Weighted clusters for the spin-1/2 Heisenberg model on the plaquette square lattice, J = (0.4, −1)

Spins 1/2 sit on the infinite plaquette square lattice. Its 2D cell has four sites (A1 to A4), and A2(0,−1) is A2 shifted by (0,−1) cells. Each cell's eight bonds form two symmetry classes:
class 1, J₁ = 0.4: A1–A2, A1–A4, A2–A3, A3–A4 (making squares)
class 2, J₂ = −1: A1–A2(0,−1), A1–A4(−1,0), A2–A3(−1,0), A3–A4(0,1) (making squares)
H = Σ J Sᵢ·Sⱼ counts each bond once, with ħ = 1. Bound the ground-state energy per site, e.

Bounds are rounded outwards (lower ones down, upper ones up), and a tiny safety margin can shift even round values. Gaps and percentages come from the printed numbers.

Let c₁, c₂ be the means of ⟨S·S⟩ over each class. Then e = 0.4 c₁ − c₂. Adding angular momenta shows −c₂ ≥ −1/4 on a bond and 2c₁ ≥ −1 on a two-arm star (A1, A2, A4). Multiplying by 1 and 0.2 and summing gives e ≥ −0.4500.

Any state bounds e from above. These repeat a unit along the given cell vectors, perhaps with commuting or disjoint gates on top, so that interval arithmetic can evaluate them on the infinite lattice.
optimized unit | repeated by | e ≤
eight unentangled spins | (1,1) (1,−1) | −0.35 + 10⁻⁶
eight spins with 16 commuting gates exp(−iθSᶻSᶻ), one a bond, in local axes | (1,1) (1,−1) | −0.3663
one 16-site cluster | (2,0) (0,2) | −0.3692
one 16-site cluster joined by three 4-site gates | (2,0) (0,2) | −0.3693

For Anderson's cluster bound, spread one cell's total couplings, 1.6 for c₁ and −4 for c₂, over the matching terms in a cluster, to make an operator W. Averaged over its symmetry copies, ⟨W⟩ = 4e in the ground state, so e ≥ λ/4 for its lowest eigenvalue λ. The weights can be tuned, and other terms added with weights that cancel over equivalent places, since neither changes that average. These are six of 50 clusters tried with tuned weights, each the best trade-off of bound and simplicity in its size range, except V, picked as a weaker contrast:
I, A1 with its four neighbours and one further site: A1, A2, A4, A3, A2(0,−1), A4(−1,0)
II, A1 with its four neighbours and three further sites: A1, A2, A4, A3, A2(0,−1), A4(−1,0), A2(1,0), A4(0,1)
III, a class-2 square with seven of its eight neighbours: A1, A2(0,−1), A3(−1,−1), A4(−1,0), A1(−1,0), A2(−1,−1), A1(0,−1), A4(−1,−1), A2, A3(−1,0), A3(0,−1)
IV, a class-2 square with its eight neighbours: A1, A2(0,−1), A3(−1,−1), A4(−1,0), A2, A4, A1(−1,0), A1(0,−1), A3(−1,0), A3(0,−1), A2(−1,−1), A4(−1,−1)
V, a class-1 square with its eight neighbours: A1, A2, A3, A4, A1(1,0), A1(0,1), A2(1,0), A2(0,−1), A3(−1,0), A3(0,−1), A4(−1,0), A4(0,1)
VI, a class-2 square with its eight neighbours and four further sites: A1, A2(0,−1), A3(−1,−1), A4(−1,0), A2, A4, A1(−1,0), A1(0,−1), A3(−1,0), A3(0,−1), A2(−1,−1), A4(−1,−1), A3, A2(−1,0), A4(0,−1), A1(−1,−1)

The table has certified lower bounds on e, with the number of free weights in brackets. The gap is from a row's best bound to the best trial state's energy, relative to that energy's magnitude, 0.3693.
cluster | sites | bonds by class | equal weights | tuned weights | added pair terms | added four-site terms | gap | seconds
I | 6 | 4+2 | −0.4141 | −0.4071 (1) | −0.4071 (2) | none free | 10% | 0.1
II | 8 | 4+4 | −0.3963 | none free | −0.3963 (1) | none free | 7.3% | 0.2
III | 11 | 7+7 | −0.3987 | −0.3937 (12) | −0.3890 (44) | not run | 5.3% | 3
IV | 12 | 8+8 | −0.3935 | −0.3886 (1) | none free | none free | 5.2% | 0.4
V | 12 | 8+8 | −0.4127 | −0.3956 (1) | none free | none free | 7.1% | 0.3
VI | 16 | 16+8 | −0.3943 | −0.3882 (2) | −0.3881 (6) | not run | 5.1% | 18
On VI, tuned weights close 24% of the gap from −0.3943 and added pair terms 0.40%. The 11 sites of III beat the 12 of V by 0.0066.

Number the sites of IV from 1 to 12. Each row's terms share its weight evenly.
for | terms | equal weight | mean in a ground state of that W | tuned weight
c₁ | 1–5, 1–6, 2–8, 2–10, 3–11, 3–12, 4–7, 4–9 | 1.6 | −0.395 | 1.6
c₂ | 1–2, 1–4, 2–3, 3–4 | −2 | 0.228 | −4.377
c₂ | 5–9, 6–10, 7–11, 8–12 | −2 | 0.242 | 0.377
Equal weights let c₂ be 0.228 on 1–2 but 0.242 on the equivalent 5–9. Tuning gives these two terms the weights −1.1 and 0.094, and both means become 0.238 in a mixture of the tuned W's lowest states. For total Sᶻ = 0, 1, 2, 3, 4, W's lowest levels are −1.5540, −1.5540, −1.5540, −1.3820, −1.1624, and no other sector goes below the least of them. With these rounded weights, interval Cholesky factorization proves W ≥ −1.5541, so e ≥ −0.3886.

The best lower bound is the table's entry for VI with added pair terms, whose certificate isn't printed. So −0.3881 ≤ e ≤ −0.3693, which is 0.0193 to 0.0381 below the unentangled state's −0.35. Quantum Monte Carlo on 1024 sites at temperature 1/40 gives an uncertified −0.3751 ± 0.0001, 69% of the way from the lower bound to the upper.
uncertified mean | optimum of cluster VI | best trial state | difference × coefficient in e
c₁ | −0.3722 | −0.3348 | 0.0150
c₂ | 0.2392 | 0.2354 | 0.0038
The last column adds up to 0.0188, which is cluster VI's gap.

Retuning cluster IV, without added terms, at other values of J₁ gives these bounds, beside its uncertified means:
J₁ | e ≥ | c₁ | c₂
−0.2 | −0.3001 | 0.25 | 0.25
0 | −0.2501 | −0.03 | 0.25
0.2 | −0.3162 | −0.35 | 0.25
0.6 | −0.4659 | −0.40 | 0.23
0.8 | −0.5472 | −0.42 | 0.21
1.2 | −0.7190 | −0.44 | 0.19
Used as a trial state at another J₁, the original ground state has energy e + (c₁)(J₁ − 0.4), which can't be below that row's bound. Since e ≤ −0.3693, J₁ = 1.2 gives c₁ ≥ (−0.7190 + 0.3693)/0.8 ≥ −0.438 and J₁ = 0 gives c₁ ≤ (−0.2501 + 0.3693)/(−0.4) ≤ −0.298.